Limits on short-range order in an alloy on the fcc lattice

The infinite fcc lattice consists of the integer points (x, y, z) with x + y + z even, with metric R² = x² + y² + z². A fraction θ of the sites hold solute atoms (n = 1), and the rest host atoms (n = 0). Each symmetry class of pairs has a mean P = ⟨nᵢnⱼ⟩ and a Warren–Cowley parameter α = (P − θ²)/(θ − θ²).

class | R² | example | pairs per site
1 | 2 | (0,0,0) to (1,1,0) | 6
2 | 4 | (0,0,0) to (2,0,0) | 3

Bound α₂ from both sides, over all arrangements with (θ, α₁) = (1/2, −0.3), (1/3, −0.25), (2/5, −0.05), (1/6, 0.75), (1/3, −0.1) or (1/5, −0.2).

An inequality that holds in every state of a small cluster can be averaged over all the cluster's symmetry images. That makes it a linear constraint on the moments (θ, P₁, P₂) in any configuration, periodic or not. Below, a, b, c, … are the values on a cluster's sites, in order, and brackets give the classes of their pairs. Coexisting domains of periodic structures attain any weighted mean of their moments.

For (1/2, −0.3), P = (1 + α)/4.
On the equilateral triangle a (0,0,0), b (1,1,0), c (1,0,1) [all pairs in class 1], the integer N = a+b+c has ⟨N⟩ = 3θ and ⟨N²⟩ = 3θ + 6P₁, so (N−1)(N−2) ≥ 0 gives L₁ = 1 − 3θ + 3P₁ ≥ 0.
P₁ = (3θ + L₁ − 1)/3 ≥ 1/6, so α₁ ≥ −1/3. Let I be solute atoms only where y ≡ 0 mod 2 (2-site cell, L1₀ order), with moments (1/2, 1/6, 1/2). Pure I attains it.
On (0,0,0), (1,1,0) [in class 1], L₂ = ⟨a(1−b)⟩ = θ − P₁ ≥ 0.
P₁ = θ − L₂ ≤ 1/2, so α₁ ≤ 1. Let II be the pure host, with moments (0, 0, 0). Let III be the pure solute, with moments (1, 1, 1). The mixture (1/2) II + (1/2) III attains it.

Now fix α₁ = −0.3, so that P₁ = 7/40.
On the 5-site cluster a (1,−1,0), b (0,0,0), c (2,0,0), d (1,1,0), e (1,0,1) [ab, ac, ae, bd, be, cd, ce, de in class 1; ad, bc in 2], N = a+b+c+d+e has ⟨N⟩ = 5θ and ⟨N²⟩ = 5θ + 16P₁ + 4P₂, so (N−2)(N−3) ≥ 0 gives L₃ = 3 − 10θ + 8P₁ + 2P₂ ≥ 0.
P₂ = (10θ + L₃ − 3 − 8P₁)/2 ≥ 3/10, so α₂ ≥ 1/5. Let IV be solute atoms only where 2x + z ≡ 0, 1 mod 4 (4-site cell, chalcopyrite-like order), with moments (1/2, 1/6, 1/3). Let V be solute atoms only where x + y − z ≡ 0 mod 4 (2-site cell, L1₁ order), with moments (1/2, 1/4, 0). The mixture (9/10) IV + (1/10) V attains it.
On (0,0,0), (2,0,0) [in class 2], L₄ = ⟨b(1−a)⟩ = θ − P₂ ≥ 0.
P₂ = θ − L₄ ≤ 1/2, so α₂ ≤ 1. Let VI be solute atoms only at (0,0,0), with periods (2,0,0), (0,2,0), (0,0,2) (4-site cell, L1₂ order), with moments (1/4, 0, 1/4). The mixture (1/30) VI + (19/20) I + (1/60) III attains it. These bounds on α₂ span 40% of a lone pair's range, −1 to 1. They rule out α₂ = 0.

For (1/3, −0.25), P = (1 + 2α)/9, so P₁ = 1/18.
On the sites of L₃, N = a+b+c+d+e has ⟨N⟩ = 5θ and ⟨N²⟩ = 5θ + 16P₁ + 4P₂, so (N−1)(N−2) ≥ 0 gives L₅ = 1 − 5θ + 8P₁ + 2P₂ ≥ 0.
P₂ = (5θ + L₅ − 1 − 8P₁)/2 ≥ 1/9, so α₂ ≥ 0. Let VII be solute atoms only where x − z ≡ 0 mod 3 (3-site cell, space group Immm), with moments (1/3, 1/18, 1/9). Pure VII attains it.
P₂ = θ − L₄ ≤ 1/3, so α₂ ≤ 1. The mixture (2/3) VI + (1/3) I attains it. These bounds on α₂ span 67% of a lone pair's range, −1/2 to 1.

For (2/5, −0.05), P = (4 + 6α)/25, so P₁ = 37/250.
On the regular octahedron a (1,0,−1), b (1,−1,0), c (0,0,0), d (2,0,0), e (1,1,0), f (1,0,1) [ab, ac, ad, ae, bc, bd, bf, ce, cf, de, df, ef in 1; af, be, cd in 2], N = a+b+c+d+e+f has ⟨N⟩ = 6θ and ⟨N²⟩ = 6θ + 24P₁ + 6P₂, so (N−2)(N−3) ≥ 0 gives L₆ = 1 − 4θ + 4P₁ + P₂ ≥ 0.
P₂ = 4θ + L₆ − 1 − 4P₁ ≥ 1/125, so α₂ ≥ −19/30. Let VIII be solute atoms only where 3x + 5y − z ≡ 0, 4 mod 12 (6-site cell, space group C2/m), with moments (1/3, 1/12, 0). The mixture (3/5) VIII + (3/125) IV + (47/125) V attains it.
P₂ = θ − L₄ ≤ 2/5, so α₂ ≤ 1. The mixture (74/125) VI + (39/125) I + (12/125) III attains it. These bounds on α₂ span 98% of a lone pair's range, −2/3 to 1.

For (1/6, 0.75), P = (1 + 5α)/36, so P₁ = 19/144.
On (0,0,0), (2,0,0), (1,1,0) [ac, bc in 1; ab in 2], (a+b−c)(a+b−c−1) ≥ 0 gives L₇ = θ − 2P₁ + P₂ ≥ 0.
P₂ = 2P₁ + L₇ − θ ≥ 7/72, so α₂ ≥ 1/2. The mixture (55/72) II + (5/36) V + (7/72) III attains it.
P₂ = θ − L₄ ≤ 1/6, so α₂ ≤ 1. The mixture (35/48) II + (5/36) VI + (19/144) III attains it. These bounds on α₂ span 42% of a lone pair's range, −1/5 to 1. They rule out α₂ = 0.

For (1/3, −0.1), P = (1 + 2α)/9, so P₁ = 4/45.
Trivially P₂ ≥ 0, so α₂ ≥ −1/2. The mixture (1/45) II + (14/15) VIII + (2/45) V attains it.
P₂ = θ − L₄ ≤ 1/3, so α₂ ≤ 1. The mixture (4/5) VI + (2/15) I + (1/15) III attains it. These bounds on α₂ span 100% of a lone pair's range, −1/2 to 1.

For (1/5, −0.2), P = (1 + 4α)/25, so P₁ = 1/125.
On the sites of L₆, N = a+b+c+d+e+f has ⟨N⟩ = 6θ and ⟨N²⟩ = 6θ + 24P₁ + 6P₂, so (N−1)(N−2) ≥ 0 gives L₈ = 1 − 6θ + 12P₁ + 3P₂ ≥ 0.
P₂ = (6θ + L₈ − 1 − 12P₁)/3 ≥ 13/375, so α₂ ≥ −1/30. Let IX be solute atoms only where 3x + 5y − z ≡ 0 mod 12 (6-site cell, space group C2/m), with moments (1/6, 0, 0). Let X be solute atoms only where 2x + z ≡ 0 mod 4 (4-site cell, D0₂₂ order), with moments (1/4, 0, 1/6). The mixture (87/125) IX + (26/125) X + (12/125) VIII attains it.
P₂ = θ − L₄ ≤ 1/5, so α₂ ≤ 1. The mixture (28/125) II + (96/125) VI + (1/125) III attains it. These bounds on α₂ span 83% of a lone pair's range, −1/4 to 1.

The searches whose results were kept took 0.02 s, with candidate clusters and inequalities already listed.